An organic radical with 17 nuclei, in a field

An electron spin 1/2 has H = 500 Sᶻ + Σ A S·I (model values, MHz) with 3 × ²H (I = 1, A = 10), 2 × ²H (I = 1, A = 4), 2 × ¹H (I = 1/2, A = −2), 9 × ¹⁹F (I = 1/2, A = −6) and 1 × ¹⁴N (I = 1, A = −50). Bound the lowest energy E at M = Sᶻ + Σ Iᶻ = −7, 0 and 6.

Bounds are rounded outwards (lower ones down, upper ones up), and the pieces' minima and the coefficients in Hψ/ψ are rounded down. Gains and percentages come from the printed bounds.

A star of bonds has no sign problem, so by Perron–Frobenius each group's total spin K is maximal in the lowest state, K = (3, 2, 1, 9/2, 1). Give each a piece A S·K + βSᶻ − μm, with m = Sᶻ + Kᶻ. These sum to H − μM if Σβ = 500 + 4μ, and then E ≥ μM + the sum of their minima. Their lower Breit–Rabi levels are −A/4 − μm − ½√(A²(K+½)² + 2Aβm + β²), or AK/2 ± β/2 − μm in the stretched states m = ±(K+½). With μ = 0, β = (377, 123, 0, 0, 0) gives E ≥ −203.873 − 65.624 − 1.000 − 13.500 − 25.000 = −308.997 at every M.

Barta's bound is E ≥ min Hψ/ψ for any ψ > 0, with the off-diagonal elements made negative. View a group as 2K qubits with n up, and take ψ = Π zⁿ. To the diagonal energy, flip-flops add −Σ|A|z(2K − n)/2 with the electron up, and −Σ|A|n/(2z) with it down.

M = −7. The basis state Sᶻ = −1/2, Kᶻ = (2, −2, −1, −9/2, −1) gives E ≤ −(500 + 10×2 − 4×2 + 2×1 + 6×9/2 + 50×1)/2 = −295.5. With μ = −4.89 the minima are:
  A = 10, β = 513.03, at m = 3/2: −2.5 + 7.335 − ½√(35² + 15390.9 + 513.03²) ≥ −259.654
  A = 4, β = 8.65, at m = −5/2 (stretched): 4 − 4.325 − 12.225 ≥ −12.550
  A = −2, β = −6.55, at m = −3/2 (stretched): −1 + 3.275 − 7.335 ≥ −5.060
  A = −6, β = −21.62, at m = −5 (stretched): −13.5 + 10.81 − 24.45 ≥ −27.140
  A = −50, β = −13.07, at m = −1/2: 12.5 − 2.445 − ½√(75² − 653.5 + 13.07²) ≥ −25.801
So E ≥ −259.654 − 12.550 − 5.060 − 27.140 − 25.801 + 34.23 = −295.975. With z = (16.6, 0.606, 0.159, 0.361, 0.923), Hψ/ψ is at least:
  electron up, Σn = 4: −288.563 + 88n₁ + 3.212n₂ − 0.841n₃ − 1.917n₄ − 1.925n₅, least at (0, 0, 0, 2, 2): −296.247
  electron down, Σn = 5: −270.5 − 5.302n₁ − 5.301n₂ − 5.29n₃ − 5.311n₄ − 2.086n₅, least at (0, 0, 0, 5, 0): −297.055
So E ≥ −297.055 by Barta. Diagonalizing 155 states certifies [−295.97299, −295.97298], with ⟨Kᶻ⟩ ≈ (1.99, −2.00, −1.00, −4.50, −1.00).

M = 0. The basis state Sᶻ = −1/2, Kᶻ = (3, 2, 1, −9/2, −1) gives E ≤ −(500 + 10×3 + 4×2 − 2×1 + 6×9/2 + 50×1)/2 = −306.5. With μ = 1 the minima are:
  A = 10, β = 333.2, at m = 5/2: −2.5 − 2.5 − ½√(35² + 16660 + 333.2²) ≥ −184.519
  A = 4, β = 112.4, at m = 3/2: −1 − 1.5 − ½√(10² + 1348.8 + 112.4²) ≥ −61.835
  A = −2, β = 40.8, at m = 1/2: 0.5 − 0.5 − ½√(3² − 81.6 + 40.8²) ≥ −19.951
  A = −6, β = 14.5, at m = −5 (stretched): −13.5 − 7.25 + 5 ≥ −15.750
  A = −50, β = 3.1, at m = −3/2 (stretched): −25 − 1.55 + 1.5 ≥ −25.050
So E ≥ −184.519 − 61.835 − 19.951 − 15.750 − 25.050 = −307.105. With z = (12.58, 12.58, 12.57, 1.443, 1.038), Hψ/ψ is at least:
  electron up, Σn = 11: −323.541 + 67.9n₁ + 27.16n₂ + 11.57n₃ + 1.329n₄ + 0.95n₅, least at (0, 0, 0, 9, 2): −309.68
  electron down, Σn = 12: −270.5 − 5.398n₁ − 2.159n₂ + 0.92n₃ + 0.92n₄ + 0.915n₅, least at (6, 4, 0, 0, 2): −309.694
So E ≥ −309.694 by Barta. Diagonalizing 590 states certifies [−306.80292, −306.80291], with ⟨Kᶻ⟩ ≈ (3.00, 2.00, 1.00, −4.50, −1.00).

M = 6. The basis state Sᶻ = −1/2, Kᶻ = (3, 2, 1, 3/2, −1) gives E ≤ −(500 + 10×3 + 4×2 − 2×1 − 6×3/2 + 50×1)/2 = −288.5. With μ = 3.09 the minima are:
  A = 10, β = 174, at m = 5/2: −2.5 − 7.725 − ½√(35² + 8700 + 174²) ≥ −110.476
  A = 4, β = 58, at m = 3/2: −1 − 4.635 − ½√(10² + 696 + 58²) ≥ −37.885
  A = −2, β = 24, at m = 1/2: 0.5 − 1.545 − ½√(3² − 48 + 24²) ≥ −12.632
  A = −6, β = 246, at m = 1: 1.5 − 3.09 − ½√(30² − 2952 + 246²) ≥ −122.487
  A = −50, β = 10.36, at m = −3/2 (stretched): −25 − 5.18 + 4.635 ≥ −25.545
So E ≥ −110.476 − 37.885 − 12.632 − 122.487 − 25.545 + 18.54 = −290.485. With z = (16.35, 42.39, 87.78, 29.93, 1.131), Hψ/ψ is at least:
  electron up, Σn = 17: −1599.34 + 86.75n₁ + 86.78n₂ + 86.78n₃ + 86.79n₄ + 3.275n₅, least at (6, 4, 2, 3, 2): −291.24
  electron down, Σn = 18: −270.5 − 5.306n₁ − 2.048n₂ + 0.988n₃ + 2.899n₄ + 2.895n₅, least at (6, 4, 2, 4, 2): −291.166
So E ≥ −291.24 by Barta. Diagonalizing 231 states certifies [−289.24579, −289.24578], with ⟨Kᶻ⟩ ≈ (3.00, 2.00, 1.00, 1.50, −1.00).

Each bound's distance from the upper end of E's enclosure, relative to that end's gain below the basis state. The last two bounds optimize a log ψ that is quadratic in the n's:
M | gain | pieces | Barta | quadratic, lower | quadratic, upper
−7 | 0.47298 | 0.43% | 229% | −295.97299 (<0.01%) | −295.97298 (<0.01%)
0 | 0.30291 | 99.7% | 954% | −306.816 (4.3%) | −306.80290 (<0.01%)
6 | 0.74578 | 166% | 267% | −289.415 (23%) | −289.24494 (0.11%)